36 bosons on Haldane's sphere at 2l = 17 with Coulomb repulsion

N = 36 bosons share the 18 orbitals of one Landau level on a sphere, a finite shell with l = 17/2. That is one flux quantum above the value 2l = (1/2) N − 2 of the Read–Rezayi ν = 2 state. With n_m the number of pairs of angular momentum 2l − m (m even), and Haldane's pseudopotentials V_m as coefficients,
H = 0.9344 n₀ + 0.3608 n₂ + 0.2714 n₄ + 0.2314 n₆ + 0.2087 n₈ + 0.1945 n₁₀ + 0.1855 n₁₂ + 0.1799 n₁₄ + 0.177 n₁₆.
These are the rounded values for 1/r (in units of e²/εℓ) in the n = 0 Landau level, with r the chord in magnetic lengths ℓ and radius √(17/2). There is no neutralizing background. Bound the ground-state energy E.

Bounds are rounded outwards (lower ones down, upper ones up), and the certificate's constant down. Gaps come from the printed numbers.

The 9 numbers n_m ≥ 0 sum to 630. Spread evenly over the pair states they give 247.77, the mean energy of all 3.2×10¹³ states. The occupations 4 0 0 0 12 0 0 0 0 0 0 13 0 0 0 0 7 0 of the L_z orbitals give E ≤ 215.57. An unrestricted condensate (0.3 s) gives E ≤ 218.82. Gaps to the best upper bound are given as shares of the 32.20 gained below that mean.

Minimizing ⟨H⟩ over mean n_m, under conditions that every state obeys, bounds E from below. The rank-k density multipole has the square G_k = 36 + 2 Σ R_k(m) n_m ≥ 0, where the 6j symbol in R_k(m) = 18(−1)^m{17/2 17/2 17−m; 17/2 17/2 k} makes it a polynomial in x = (17 − m)(18 − m)/161.5 − 1: R₁ = x, R₂ = (969 x² + 6 x − 323)/640.
With G₁ alone, the minimum 158.32 has n₄ = 313.56 and n₆ = 316.44, where R₁ ≈ 0.127, −0.183 and G₁ = 0. Dually, with rounded multipliers, every V_m ≥ 0.2550 + 0.1292 R₁, and Σ R_k n_m ≥ −18, so E ≥ 630·0.2550 − 18·0.1292 ≥ 158.32.
With G₁ and G₂ alone, the minimum 174.24 has n₂ ≈ 196.04, n₄ ≈ 282.90 and n₁₆ ≈ 151.07, where R₂ ≈ −0.142, −0.479, 0.963 and G₁ = G₂ = 0. Dually, again with rounded multipliers, every V_m ≥ 0.2838 + 0.1799 R₁ + 0.0736 R₂, so E ≥ 630·0.2838 − 18·0.2535 ≥ 174.23.
With G₁, …, G₃ alone, the minimum 189.39 has n₀ ≈ 21.33, n₂ ≈ 299.14, n₈ = 93.68 and n₁₀ ≈ 215.86, where R₃ ≈ 0.511, −0.452, 0.454, 0.296 and G₁ = G₂ = G₃ = 0.
With G₁, …, G₄ alone, the minimum 200.97 has n₀ ≈ 48.77, n₂ ≈ 225.61, n₆ ≈ 78.07, n₈ ≈ 214.85 and n₁₆ ≈ 62.70, where R₄ ≈ 0.325, −0.325, 0.283, −0.175, 0.876 and G₁ = G₂ = G₃ = G₄ = 0.
Each row gives the bound, and the multipole that its minimum violates most, both from unrounded n_m.
conditions | E ≥ | gap | worst multipole | time
G_k, k ≤ 1 | 158.32 | 178% | G₂ = −553 | <1 ms
G_k, k ≤ 2 | 174.24 | 128% | G₃ = −537 | <1 ms
G_k, k ≤ 3 | 189.39 | 81% | G₄ = −366 | <1 ms
G_k, k ≤ 4 | 200.97 | 45% | G₅ = −184 | <1 ms
G_k, k ≤ 5 | 202.96 | 39% | all ≥ 0 | <1 ms
Onsager's choice, subtracting the potential's own multipole expansion, gives 198.85 (gap 52%).

A rounded certificate for the full linear program subtracts
0.1592 G₁ + 0.1287 G₂ + 0.0857 G₃ + 0.0415 G₄ + 0.0113 G₅
from H, leaving the constant −15.35040 and pair energies ≥ 0.34647. So E ≥ 630·0.34647 − 15.35040 ≥ 202.92. The best trial state's excess of 12.65 over that sits, by unrounded values, in G₂ (30%), G₁ (30%), G₃ (21%), G₄ (11%), n₄ (4%) and G₅ (4%). The unrounded certificate, which isn't printed, proves the stronger 202.96.

In all, 202.96 ≤ E ≤ 215.57, with the lower bound from the unrounded certificate.

The mean n_m at each optimum, and the structure factor from all the unrounded n_m (uncertified):
m | x | spread evenly | linear program | best trial
0 | 0.89 | 128.95 | 53.97 | 76.20
2 | 0.49 | 114.21 | 205.43 | 169.94
4 | 0.13 | 99.47 | 0 | 44.13
6 | −0.18 | 84.74 | 179.76 | 139.16
8 | −0.44 | 70.00 | 68.96 | 71.69
10 | −0.65 | 55.26 | 0 | 23.56
12 | −0.81 | 40.53 | 90.09 | 67.59
14 | −0.93 | 25.79 | 31.78 | 36.73
16 | −0.99 | 11.05 | 0 | 0.98
G_k/36 for k = 1, …, 12, linear program: 0, 0, 0, 0, 0, 1.88, 10.13, 4.53, 1.06, 1.65, 0.81, 3.72.
Best trial: 0.66, 0.82, 0.84, 0.96, 1.20, 2.16, 7.28, 3.53, 2.20, 1.98, 1.84, 3.31.

Adding ⟨H⟩ ≤ 215.57 and extremizing each quantity proves that every ground state has 53.97 ≤ ⟨n₀⟩ ≤ 86.63, 59.22 ≤ ⟨n₂⟩ ≤ 221.97, ⟨G₇⟩ ≤ 383.74 and G₁ ≤ 79.2. As L(L + 1) = 80.75 G₁, its angular momentum is L ≤ 79, out of a possible 306.